An interlayer exciton in a magnetic field

The carriers' planes are d = 0.2 apart, so v = 1/√(r² + 0.04). In excitonic units the relative motion in the continuum plane has H = −½∇² + V, with V = −v + 0.0003125r² for equal masses and zero pseudomomentum in a field B = 0.05. Enclose E, the second level with angular momentum m = 2.

Bounds are rounded outwards (lower ones down, upper ones up), and coefficients so as to lower each tangent and raise the parabola. Gaps and percentages come from the printed numbers.

On radial functions, with measure r dr, H = −½(d²/dr² + (1/r)d/dr) + 2/r² + V. Near 0, v ≈ 5 − 62.5r², and far out v ≈ 1/r − 0.02/r³. Since V ≥ −1/r, the Coulomb level with one node, n = 7/2, gives E ≥ −1²/(2·3.5²) = −2/49. V is convex in 1/r, so it lies above its tangent at r = 8.6, 0.0692 − 1.397/r. Hence E ≥ 0.0692 − 1.397²/(2·3.5²) ≥ −0.0105. V is concave in r², so it lies below the parabola −0.1249 + 0.0006018r² that touches at r = 12. Its frequency is ω = √0.0012036, so E ≤ −0.1249 + 5ω ≤ 0.0486.

Some values, each from the unrounded v:
r | r·v | V | tangent | parabola
0.3 | 0.832 | −2.77 | −4.59 | −0.125
1 | 0.981 | −0.980 | −1.33 | −0.124
3 | 0.998 | −0.330 | −0.396 | −0.119
5 | 0.999 | −0.192 | −0.210 | −0.110
8 | 1.00 | −0.105 | −0.105 | −0.0864
10 | 1.00 | −0.0687 | −0.0705 | −0.0647
20 | 1.00 | 0.0750 | −6.50e-4 | 0.116
30 | 1.00 | 0.248 | 0.0226 | 0.417
50 | 1.00 | 0.761 | 0.0413 | 1.38

Temple's E ≥ ⟨H⟩ − variance/(ρ − ⟨H⟩) needs a floor ρ under all but two levels of m = 2. The tangent at r = 11, with n = 9/2, gives 0.1134 − 1.832²/(2·4.5²) ≥ 0.0305. Counting nodes in a staircase below V gives ρ = 0.0719.

Lehmann's and Ritz's bounds from r² (1 + αr)exp(−αr), with a geometric sequence of α chosen afresh in each row. The moments (uncertified) are Ritz's, and the variance is that of the mixture with the highest Temple bound. Gaps are relative to the last ⟨v⟩.
functions | first α | ratio | ⟨r⟩ | ⟨v⟩ | variance | lower | upper | gap/⟨v⟩ | seconds, given the α
2 | 0.46 | 1.2 | 10.7 | 0.130 | 2.7e-4 | 0.0095 | 0.0142 | 0.036 | 0.01
3 | 0.33 | 1.3 | 10.2 | 0.136 | 2.1e-4 | 0.0099 | 0.0134 | 0.027 | 0.01
4 | 0.5 | 1.3 | 10.4 | 0.130 | 6.9e-5 | 0.0119 | 0.0131 | 0.0092 | 0.01
6 | 0.6 | 1.2 | 10.3 | 0.131 | 3.2e-5 | 0.01243 | 0.01272 | 0.0022 | 0.02
9 | 0.3 | 1.2 | 10.4 | 0.130 | 1.6e-6 | 0.012620 | 0.012648 | 2.2e-4 | 0.02
13 | 0.3 | 1.2 | 10.4 | 0.130 | 1.7e-7 | 0.0126450 | 0.0126467 | 1.3e-5 | 0.03
18 | 0.2 | 1.2 | 10.4 | 0.130 | 2.6e-8 | 0.01264603 | 0.01264643 | 3.1e-6 | 0.05

So 0.01264603 ≤ E ≤ 0.01264643. Half of the variance comes from r < 10 with two functions, and from r < 23 with 18. Relative to ⟨v⟩, the earlier lower bounds fall short of the best upper one by 41% (Coulomb) and 18% (tangent).

Some low levels:
m, level | tangent | parabola | lower | upper
0, 1 | −1.466 | −0.48 | −1.01274 | −1.01272
1, 1 | −0.219 | −0.1197 | −0.21309 | −0.21307
0, 2 | −0.219 | −0.0356 | −0.16714 | −0.16713
2, 1 | −0.0693 | −0.0356 | −0.06308 | −0.06307
1, 2 | −0.0693 | 0.0114 | −0.05449 | −0.05448
0, 3 | −0.0693 | 0.0486 | −0.03604 | −0.03602
So 2p lies at least 0.0459 below 2s.